One electron on the bare nuclei of C₆H₈ (SMILES C#CC(C)C=C)

The 14 nuclei of C₆H₈ are fixed by this idealized Z-matrix, in bohr and degrees:
C1
C2 C1 2.25
C3 C2 2.8 C1 180
C4 C3 2.9 C2 111
C5 C3 2.85 C2 109 C4 120
C6 C5 2.55 C3 124 C2 120
H7 C1 2 C2 180
H8 C3 2.05 C2 109 C4 −120
H9 C4 2.05 C3 111 C2 180
H10 C4 2.05 C3 111 C2 −60
H11 C4 2.05 C3 112 C2 60
H12 C5 2.05 C3 117 C2 −60
H13 C6 2.05 C5 122 C3 0
H14 C6 2.05 C5 121 C3 180
One nonrelativistic electron in ℝ³ has H = −½Δ − Σ Zᵢ/rᵢ in atomic units. We enclose the deepest levels of this ion, C₆H₈⁴³⁺.

Bounds are rounded outwards (lower ones down, upper ones up). Percentages come from the printed numbers.

Near a nucleus Z, the other 13 attract by Φ + U₁ + U₂ + …, where the multipole Uₗ has the angular mean square (Mₗrˡ)²/(2l+1), so M₁ is the field. Its 1s level should be near e = −Z²/2 − Φ. Distances are shown rounded, but all sums use them unrounded.
C1: Φ = 6/2.25 + 6/5.05 + 6/6.66 + 6/6.56 + 6/8.51 + 1/2 + 1/6.04 + 1/8.58 + 1/6.82 + 1/6.85 + 1/6.84 + 1/9.14 + 1/9.99 ≈ 7.806, so e ≈ −25.806. The fields, 1.2 from C2, 0.25 from H7, 0.24 from C3, 0.14 from C5 and 9 more, combine to M₁ = 1.60; M₂ = 0.747 and M₃ = 0.185.
C2: Φ = 6/2.25 + 6/2.8 + 6/4.70 + 6/4.60 + 6/6.63 + 1/4.25 + 1/3.97 + 1/6.48 + 1/5.20 + 1/5.22 + 1/5.25 + 1/7.24 + 1/8.29 ≈ 9.770, so e ≈ −27.770. The fields, 1.2 from C1, 0.77 from C3, 0.28 from C5, 0.27 from C4 and 9 more, combine to M₁ = 0.325; M₂ = 0.898 and M₃ = 0.137.
C3: Φ = 6/5.05 + 6/2.8 + 6/2.9 + 6/2.85 + 6/4.77 + 1/7.05 + 1/2.05 + 2×1/4.11 + 1/4.13 + 1/4.20 + 1/5.27 + 1/6.63 ≈ 10.700, so e ≈ −28.700. The fields, 0.77 from C2, 0.74 from C5, 0.71 from C4, 0.26 from C6 and 9 more, combine to M₁ = 0.658; M₂ = 0.204 and M₃ = 0.264.
C4: Φ = 6/6.66 + 6/4.70 + 6/2.9 + 6/4.68 + 6/6.69 + 1/8.53 + 1/4.06 + 3×1/2.05 + 1/5.32 + 1/7.29 + 1/8.34 ≈ 8.697, so e ≈ −26.697. The fields, 0.71 from C3, 0.27 from C5, 0.27 from C2, 0.24 from H9 and 9 more, combine to M₁ = 1.23; M₂ = 0.234 and M₃ = 0.192.
C5: Φ = 6/6.56 + 6/4.60 + 6/2.85 + 6/4.68 + 6/2.55 + 1/8.42 + 1/4.04 + 1/5.15 + 1/6.48 + 1/5.18 + 1/2.05 + 1/4.03 + 1/4.01 ≈ 9.853, so e ≈ −27.853. The fields, 0.92 from C6, 0.74 from C3, 0.28 from C2, 0.27 from C4 and 9 more, combine to M₁ = 0.848; M₂ = 0.504 and M₃ = 0.241.
C6: Φ = 6/8.51 + 6/6.63 + 6/4.77 + 6/6.69 + 6/2.55 + 1/10.3 + 1/4.98 + 1/6.59 + 1/8.42 + 1/7.49 + 1/3.97 + 2×1/2.05 ≈ 8.046, so e ≈ −26.046. The fields, 0.92 from C5, 0.26 from C3, 0.24 from H13, 0.24 from H14 and 9 more, combine to M₁ = 1.37; M₂ = 0.456 and M₃ = 0.212.

Cutting space into disjoint balls and their exterior, with Neumann conditions, lowers every level. For a nucleus alone in a ball of radius d, the slopes of hydrogen's regular s and p solutions at Zd give floors, in units of Z²: C (d = 0.9) has its first two levels above −0.504×36 and −0.183×36; H (d = 0.6) has no level under −2.557. In C3's ball the others attract by at most Σ Z/(distance − 0.9) ≈ 6/4.15 + 6/1.9 + 6/2 + 6/1.95 + 6/3.87 + 1/6.15 + 1/1.15 + 2×1/3.21 + 1/3.23 + 1/3.30 + 1/4.37 + 1/5.73, which rounds up to 15.0. The exterior's potential is harmonic, so it is lowest on some ball's surface. For each ball, here are that attraction, the floors under its first two levels, and the floor under the potential on its surface.
ball | others | first | second | surface
C1 | 10.8 | −29.0 | −17.4 | −17.5
C2 | 13.7 | −31.9 | −20.3 | −20.4
C3 | 15.0 | −33.2 | −21.6 | −21.7
C4 | 11.9 | −30.1 | −18.5 | −18.6
C5 | 13.6 | −31.8 | −20.2 | −20.3
C6 | 11.0 | −29.2 | −17.6 | −17.7
H8 (the worst H) | 13.3 | −15.9 | – | −15.0
So at most 6 levels lie under ρ = −21.7, set by C3's surface, and the ground energy is at least −33.2, against −968 for the united atom.

With that count, Temple's lower bound lies about σ²/(−21.7 − e) under the energy of a trial function with variance σ². A plain 1s has σ² ≈ M₁²/Z² + 9M₂²/2Z⁴ + 45M₃²/Z⁶. The factor 1 + Σ Uₗ(1/(lZ²) + r/((l+1)Z)), over l ≤ L, cancels those multipoles and gains about 9M₁²/4Z⁴ + 15M₂²/2Z⁶ + 525M₃²/8Z⁸.
C1: σ² ≈ 1.60²/36 + 0.747²/288 + 0.185²/1037 ≈ 0.073, and with every remainder bounded it is at most 0.075, costing 0.075/4.11 = 0.018. Polarizing gains 0.0044 + 9.0×10⁻⁵ + 1.3×10⁻⁶, and leaves σ² ≤ 0.0031, 0.00034, 0.00027 for L = 1, 2, 3.
C2: σ² ≈ 0.325²/36 + 0.898²/288 + 0.137²/1037 ≈ 0.0058, and with every remainder bounded it is at most 0.0059, costing 0.0059/6.07 = 0.00097. Polarizing gains 0.00018 + 0.00013 + 7.3×10⁻⁷, and leaves σ² ≤ 0.0030, 4.3×10⁻⁵, 2.7×10⁻⁵ for L = 1, 2, 3.
C3: σ² ≈ 0.658²/36 + 0.204²/288 + 0.264²/1037 ≈ 0.012, and with every remainder bounded it is at most 0.013, costing 0.013/7.00 = 0.0019. Polarizing gains 0.00075 + 6.7×10⁻⁶ + 2.7×10⁻⁶, and leaves σ² ≤ 0.00022, 9.1×10⁻⁵, 1.1×10⁻⁵ for L = 1, 2, 3.
C4: σ² ≈ 1.23²/36 + 0.234²/288 + 0.192²/1037 ≈ 0.042, and with every remainder bounded it is at most 0.043, costing 0.043/5.00 = 0.0086. Polarizing gains 0.0026 + 8.8×10⁻⁶ + 1.4×10⁻⁶, and leaves σ² ≤ 0.00046, 0.00013, 7.8×10⁻⁵ for L = 1, 2, 3.
C5: σ² ≈ 0.848²/36 + 0.504²/288 + 0.241²/1037 ≈ 0.021, and with every remainder bounded it is at most 0.022, costing 0.022/6.15 = 0.0036. Polarizing gains 0.0012 + 4.1×10⁻⁵ + 2.3×10⁻⁶, and leaves σ² ≤ 0.0011, 9.4×10⁻⁵, 2.3×10⁻⁵ for L = 1, 2, 3.
C6: σ² ≈ 1.37²/36 + 0.456²/288 + 0.212²/1037 ≈ 0.053, and with every remainder bounded it is at most 0.053, costing 0.053/4.35 = 0.012. Polarizing gains 0.0033 + 3.3×10⁻⁵ + 1.8×10⁻⁶, and leaves σ² ≤ 0.0013, 0.00018, 0.00012 for L = 1, 2, 3.

Lehmann's method treats the 6 functions together: if (H−λ)(H−ρ) is negative on the span of m of them, m levels lie between λ and ρ. Terms between sites are bounded by Cauchy–Schwarz. This and Ritz's upper bounds take 0.9 s of interval arithmetic. The table has each level's enclosure without polarization, its widths before rounding as L grows, and the best enclosure.
level | near | L=0 | widths at L=1, 2, 3 | best | width/Φ
1 | C3 | [−28.7022, −28.7004] | 3×10⁻⁵, 1×10⁻⁵, 2×10⁻⁶ | [−28.701185, −28.701182] | 3×10⁻⁵%
2 | C5 | [−27.8560, −27.8525] | 0.0002, 2×10⁻⁵, 4×10⁻⁶ | [−27.853866, −27.853861] | 5×10⁻⁵%
3 | C2 | [−27.77128, −27.77029] | 0.0005, 9×10⁻⁶, 6×10⁻⁶ | [−27.770616, −27.770608] | 8×10⁻⁵%
4 | C4 | [−26.7057, −26.6970] | 9×10⁻⁵, 2×10⁻⁵, 1×10⁻⁵ | [−26.69969, −26.69967] | 0.0002%
5 | C6 | [−26.059, −26.046] | 0.0003, 4×10⁻⁵, 3×10⁻⁵ | [−26.04968, −26.04965] | 0.0004%
6 | C1 | [−25.824, −25.805] | 0.0007, 8×10⁻⁵, 7×10⁻⁵ | [−25.81040, −25.81032] | 0.001%

The C levels spread over at least 2.89, from C3 up to C1. To more digits C1's e is in [−25.8057145, −25.8057144], so level 6 lies between 0.00460 and 0.00469 below it. The balls' −33.2 was 16% too low.